Two qubits, and one mode with tilted coupling

With Pauli matrices X, Y, Z and an untruncated oscillator a, in units of a's quantum,
H = 0.5(Z₁ + Z₂) + a†a + (0.4(X₁ − X₂) + 0.2(Z₁ − Z₂))(a + a†).
Bound the ground energy E from below, by sums of squares and by constraints on the ground state's moments.

Bounds are rounded outwards (lower ones down, upper ones up). Gaps and percentages come from the printed numbers, unless stated otherwise.

H is real and commutes with the relabelling (2 → 1, 1 → 2, a → −a). A Ritz state with up to 10 quanta gives E ≤ −1.24863207, which is S ≈ 0.249 below the uncoupled level at −1.000. Dropping the square A†A with A = 0.4(X₁ − X₂) + 0.2(Z₁ − Z₂) + a leaves −0.4 + 0.5(Z₁ + Z₂) + 0.32X₁X₂ + 0.16(X₁Z₂ + Z₁X₂) + 0.08Z₁Z₂, so E ≥ −1.4236, a gap of 0.70 S.

Any other squares A†A may be dropped too, if what remains acts on the qubits alone. Letting A combine a, a† and qubit operators of the same symmetry gives −1.2613, closing 93% of that gap. Further terms in A, the best pair first, with the runners-up in brackets:
Z₁Z₂a and Z₁Z₂a†: −1.2532, 97% closed (in their place, the pair with X₁X₂a would reach about −1.2541 and that with Y₁Y₂a −1.2559).
X₁X₂a and X₁X₂a†: −1.2503, 99% closed (in their place, the pair with Y₁Y₂a would reach about −1.2503 and that with (Z₁a + Z₂a) −1.2509).
(i(Y₁a + Y₂a)) and (i(Y₁a† + Y₂a†)): −1.24893, 99.8% closed (in their place, the pair with (X₁Z₂a + Z₁X₂a) would reach about −1.24908 and that with (Z₁a + Z₂a) −1.24920).

Pruned and rounded, such a certificate is H = R + Σ Qᵢⱼvᵢ†vⱼ, with Q positive semidefinite and given by its lower triangle:
v = (X₁ − X₂, i(Y₁ − Y₂), Z₁ − Z₂, X₁Z₂ − Z₁X₂, a, a†, Z₁Z₂a, Z₁Z₂a†),
Q = [0.219; −0.133, 0.103; 0.08, −0.034, 0.042; 0.043, −0.04, 0.004, 0.025; 0.323, −0.12, 0.165, 0.028, 0.761; 0.077, −0.065, 0.019, 0.02, 0.041, 0.049; 0.017, −0.036, −0.025, 0.05, −0.017, −0.003, 0.173; 0.017, −0.012, 0.009, −0.005, 0.003, 0.017, −0.041, 0.017].
Expanding reproduces H's terms with oscillators, here up to adjoints and relabelling:
X₁a: 0.323 + 0.077 = 0.4
Z₁a: 0.165 + 0.019 + 0.025 − 0.009 = 0.2
a†a: 0.761 + 0.049 + 0.173 + 0.017 = 1
iY₁a: 0.12 − 0.065 − 0.05 − 0.005 = 0
X₁Z₂a: −0.036 − 0.012 + 0.028 + 0.02 = 0
iY₁Z₂a: −0.017 + 0.017 = 0
a²: 0.041 − 0.041 = 0
Z₁Z₂a²: 0.003 − 0.003 = 0
Z₁Z₂a†a: −2·0.017 + 2·0.017 = 0
What remains is R = −0.844 + 0.076(X₁ + X₂) + 0.148(Z₁ + Z₂) + 0.278X₁X₂ + 0.16(X₁Z₂ + Z₁X₂) + 0.256Y₁Y₂ − 0.11Z₁Z₂, whose lowest eigenvalue gives E ≥ −1.271. This short version closes 87% of the first gap.

Allowing every A that is linear in the oscillator is the same as minimizing ⟨H⟩ over moments of degree 2 with all ⟨A†A⟩ ≥ 0, and gives −1.24886. An eigenstate also has ⟨[H, O]⟩ = 0, which that optimum violates. Of the most violated cases, these four gain most, with shares from unrounded bounds:
[H, X₁a] = −0.4 + 0.2iY₁ + 0.4X₁X₂ + 0.2X₁Z₂ − X₁a + iY₁a + 0.4i(Y₁a² + Y₁a†a) has the mean 0.0010. Imposed alone, it closes under 1% of what is left.
[H, Z₁a] = −0.2 − 0.4iY₁ + 0.4Z₁X₂ + 0.2Z₁Z₂ − Z₁a − 0.8i(Y₁a² + Y₁a†a) has the mean 7.4e-4. Imposed alone, it closes under 1% of what is left.
[H, iX₁Y₂a] = −0.4iY₂ − 0.2(X₁X₂ + Y₁Y₂) + 0.4X₁Z₂ + X₁X₂a − Y₁Y₂a − iX₁Y₂a − 0.4(X₁X₂a² + X₁X₂a†a + Y₁Y₂a² + Y₁Y₂a†a) + 0.8(X₁Z₂a² + X₁Z₂a†a) has the mean 7.5e-4. Imposed alone, it closes under 1% of what is left.
[H, iY₁Z₂a] = 0.2iY₁ + 0.2X₁Z₂ − 0.4(Y₁Y₂ + Z₁Z₂) + X₁Z₂a − iY₁Z₂a + 0.4(X₁Z₂a² + X₁Z₂a†a) − 0.8(Y₁Y₂a² + Y₁Y₂a†a + Z₁Z₂a² + Z₁Z₂a†a) has the mean 0.0011. Imposed alone, it closes under 1% of what is left.
A ground state has ⟨O†[H, O]⟩ ≥ 0 as well, since O cannot lower its energy. One case limits the fourth moment:
O = a²: ⟨0.8(X₁a†²a − X₂a†²a) + 0.4(Z₁a†²a − Z₂a†²a) + 2a†²a²⟩ ≤ 0.

In the table O runs over the products whose commutator fits the degree, and ⟨Oᵢ†[H, Oⱼ]⟩ is a positive matrix.
constraints | moments | lower bound | gap/S | time
degree 2: squares | 29 | −1.24886 | 9.2e-4 | 8 ms
and [H, O] | 29 | −1.24881 | 7.1e-4 | 9 ms
and O†[H, O] | 29 | −1.24881 | 7.1e-4 | 20 ms
degree 4: squares alone | 68 | −1.24886 | 9.2e-4 | 20 ms
and O†[H, O] for O = a² | 68 | −1.248650 | 7.2e-5 | 20 ms
and [H, O] | 68 | −1.24863298 | 3.7e-6 | 20 ms
and O†[H, O] | 68 | −1.24863215* | 3.2e-7 | 90 ms
*Proved, but the solver was too inaccurate to tell whether these constraints give more.
Squares of degree 4 alone gain nothing, as their quartic terms cannot cancel. The solver's residuals are bounded with the ground state's ‖aᵏψ‖ ≤ 1.2ᵏ, which follows from taking those powers for O. Maximizing ⟨H⟩ under the last row's constraints gives E ≤ −1.2486319 with no trial state.

With ⟨H⟩ held below the Ritz bound, the sixth row encloses these moments of the equal mixture of ground states:
moment | first row's optimum (uncertified) | proved
⟨Z₁⟩ | −0.782 | [−0.7825, −0.7824]
⟨X₁a⟩ | −0.409 | [−0.4084, −0.4083]
⟨Z₁a⟩ | −0.113 | [−0.1126, −0.1125]
⟨a²⟩ | 0.373 | [0.3716, 0.3717]
⟨a†a⟩ | 0.278 | [0.2771, 0.2772]